Delsarte–Yudin bounds for 84 particles on the sphere S⁵ with the Coulomb repulsion 1/r

N = 84 classical particles lie on the unit sphere in ℝ⁶, and r is the chord between two. The energy E sums 1/r over all 3486 pairs, and E₀ is its minimum.

Bounds are rounded outwards (lower ones down, upper ones up). Gaps come from the printed bounds.

With t = x·y = 1 − r²/2, a pair has f(t) = 1/(2 − 2t)^(1/2). The zonal polynomials of S⁵ are P₁ = t, P₂ = (6t² − 1)/5, P₃ = (8t³ − 3t)/5, P₄ = (80t⁴ − 48t² + 3)/35, P₅ = (24t⁵ − 20t³ + 3t)/7, P₆ = (112t⁶ − 120t⁴ + 30t² − 1)/21, P₇ = (128t⁷ − 168t⁵ + 60t³ − 5t)/15, … By the addition theorem, each structure factor S_k = 1 + (1/42) Σ_pairs P_k(t) is a sum of squares. For h = Σ c_k P_k,
E = 3528 c₀ − 42 h(1) + Σ_pairs (f − h) + 42 Σ_(k≥1) c_k S_k,
so E₀ ≥ 3528 c₀ − 42 h(1) if h ≤ f and c₁, c₂, … ≥ 0.

Where should h touch f? The uniform moments are ⟨t^j⟩ = 0, 1/6, 0, 1/16, 0, 1/32, 0, … If S₁ to S_m vanished, a particle's 83 partners would have Σ t^j = 84⟨t^j⟩ − 1 = −1, 13, −1, 17/4, −1, 13/8, −1, … up to j = m. Rule m, the Gauss or Radau quadrature for these sums, puts w partners at each root t of a polynomial. As f's derivatives are nonnegative, its Hermite interpolant there is an h ≤ f. Each has c_k ≥ 0, and proves E₀ ≥ 42 Σ w f. The last column is the rule's own 1 + Σ w P_(m+1)(t), which no real configuration can make negative. All entries are calculated from the unrounded t and w.
m | polynomial | t (w) | f(t) | lower bound | S_(m+1)
1 | 83t + 1 | −0.012 (83) | 0.7029 | 2450 | −16
2 | (t + 1)(41t − 6) | −1 (11.47), 0.146 (71.53) | 0.5000, 0.7653 | 2540.1 | −16
3 | 77t² + 5t − 12 | −3/7 (39.36), 4/11 (43.64) | 0.5916, 0.8864 | 2602.6 | −4.9
4 | (t + 1)(48t² − 7t − 6) | −1 (2.71), −0.288 (45.88), 0.434 (34.41) | 0.5000, 0.6230, 0.9398 | 2615.68 | −4.4
5 | 152t³ + 40t² − 47t − 5 | −0.657 (14.41), −0.101 (42.76), 0.495 (25.83) | 0.5493, 0.6739, 0.9953 | 2622.43 | −0.43
6 | (t + 1)(40t³ + 8t² − 12t − 1) | −1 (0.33), −0.619 (15.94), −0.081 (41.6), 1/2 (25.13) | 0.5000, 0.5557, 0.6802, 1.000 | 2622.75 | 2.6
At m = 7, 20t⁴ + 100t³ + 18t² − 30t − 3 has a root outside (−1, 1). Rule 6 has S₈ = 3.4, S₉ = −1.1, S₁₀ = 0.18, S₁₁ = 1.4, S₁₂ = 1.5.

For an explicit h of degree 6, round the nodes to −1, −0.6, −0.6, −0.1, −0.1, 0.5, 0.5 (doubled where h is tangent). Calculated unrounded and shown to 5 decimals, f's divided differences are
order 0: 0.5, 0.55902, 0.55902, 0.6742, 0.6742, 1, 1
order 1: 0.14754, 0.17469, 0.23037, 0.30645, 0.543, 1
order 2: 0.06788, 0.11135, 0.15218, 0.39424, 0.76167
order 3: 0.0483, 0.08166, 0.22006, 0.61237
order 4: 0.03707, 0.12581, 0.35665
order 5: 0.05916, 0.20985
order 6: 0.10046
h = 0.5 + 0.14754(t + 1) + 0.06788(t + 1)(t + 0.6) + 0.0483(t + 1)(t + 0.6)² + 0.03707(t + 1)(t + 0.6)²(t + 0.1) + 0.05916(t + 1)(t + 0.6)²(t + 0.1)² + 0.10046(t + 1)(t + 0.6)²(t + 0.1)²(t − 0.5)
= 0.70702 + 0.35176t + 0.25512t² + 0.22124t³ + 0.26043t⁴ + 0.25003t⁵ + 0.10046t⁶
= 0.76896 + 0.48161 P₁ + 0.37421 P₂ + 0.2685 P₃ + 0.16103 P₄ + 0.07293 P₅ + 0.01884 P₆.
Here f − h = (t + 1)(t + 0.6)²(t + 0.1)²(t − 0.5)² f⁽⁷⁾(ξ)/5040 ≥ 0, h(1) = 2.1461 and E₀ ≥ 2622.7.

Rule 6 violates S₉ ≥ 0. Linear programs go further, with h ≤ f proved in interval arithmetic.
degree | k > 6 held at S_k ≈ 0 | nearest shells t (w) with w ≥ 0.01, uncertified | lower bound | next S_k ≤ −0.002 (k ≤ 22) | seconds
9 | 9 | −0.51 (12.66), −0.065 (39.58), 0.502 (24.83) | 2622.83 | S₁₀ = −0.41 | 0.04
10 | 9, 10 | −0.409 (11.47), −0.052 (37.28), 0.503 (24.65) | 2622.87 | – | 0.04

The best of 1000 numerical descents has, numerically, 23 kinds of site, with t from −0.998 to 0.642. Its verified energy gives 2622.87 ≤ E₀ ≤ 2624.07. Random positions average 2705.38, so the correlation energy (the amount that the upper bound saves) is 81.31. Relative to the correlation energy, the gap is 214% at degree 1, 103% at 2, 26% at 3, 10% at 4, 2.0% at 5, 1.6% at 6, 1.5% at 9 and 1.5% at 10.

Of the remaining gap of 1.20, Σ (f − h) supplies 40.6% (all shares are uncertified, and from unrounded values). Here the trial's pairs are assigned to the relaxed optimum's nearest shell in t:
r | partners, relaxed | partners, trial | share of gap
0.997 | 24.7 | 25.24 | 34.9%
1.451 | 37.3 | 36.71 | 4.6%
1.679 | 11.5 | 11.52 | 0.4%
1.845 | 9.58 | 9.12 | 0.4%
2.000 | 0.025 | 0.4 | 0.3%
The S_k supply 59.4%. Forbidding P_k at degree 10 adds the last column to the relative gap. A 0 means zero within the solvers' tolerance.
k | c_k | relaxed S_k | trial S_k | share of gap | loss
1 | 0.482 | 0 | 3.1×10⁻⁹ | under 0.1% | 764%
2 | 0.375 | 0 | 0.00044 | 0.6% | 185%
3 | 0.269 | 0 | 0.00057 | 0.5% | 83%
4 | 0.162 | 0 | 0.0066 | 3.8% | 23%
5 | 0.0740 | 0 | 0.030 | 7.7% | 7.2%
6 | 0.0195 | 0 | 0.56 | 38.5% | 0.033%
7 | 0 | 3.0 | 2.4 | 0% | 0
8 | 0 | 2.4 | 1.9 | 0% | 0
9 | 0.00305 | 0 | 0.31 | 3.3% | 0.14%
10 | 0.00257 | 0 | 0.55 | 5.0% | 0.044%

No slack term can exceed the gap, so a ground state has every r ≥ 0.31 (by interval bounds on the last f − h; the trial's least is 0.846) and S₁ ≤ 1.20/(42c₁) ≤ 0.060, or |Σx| ≤ 2.3.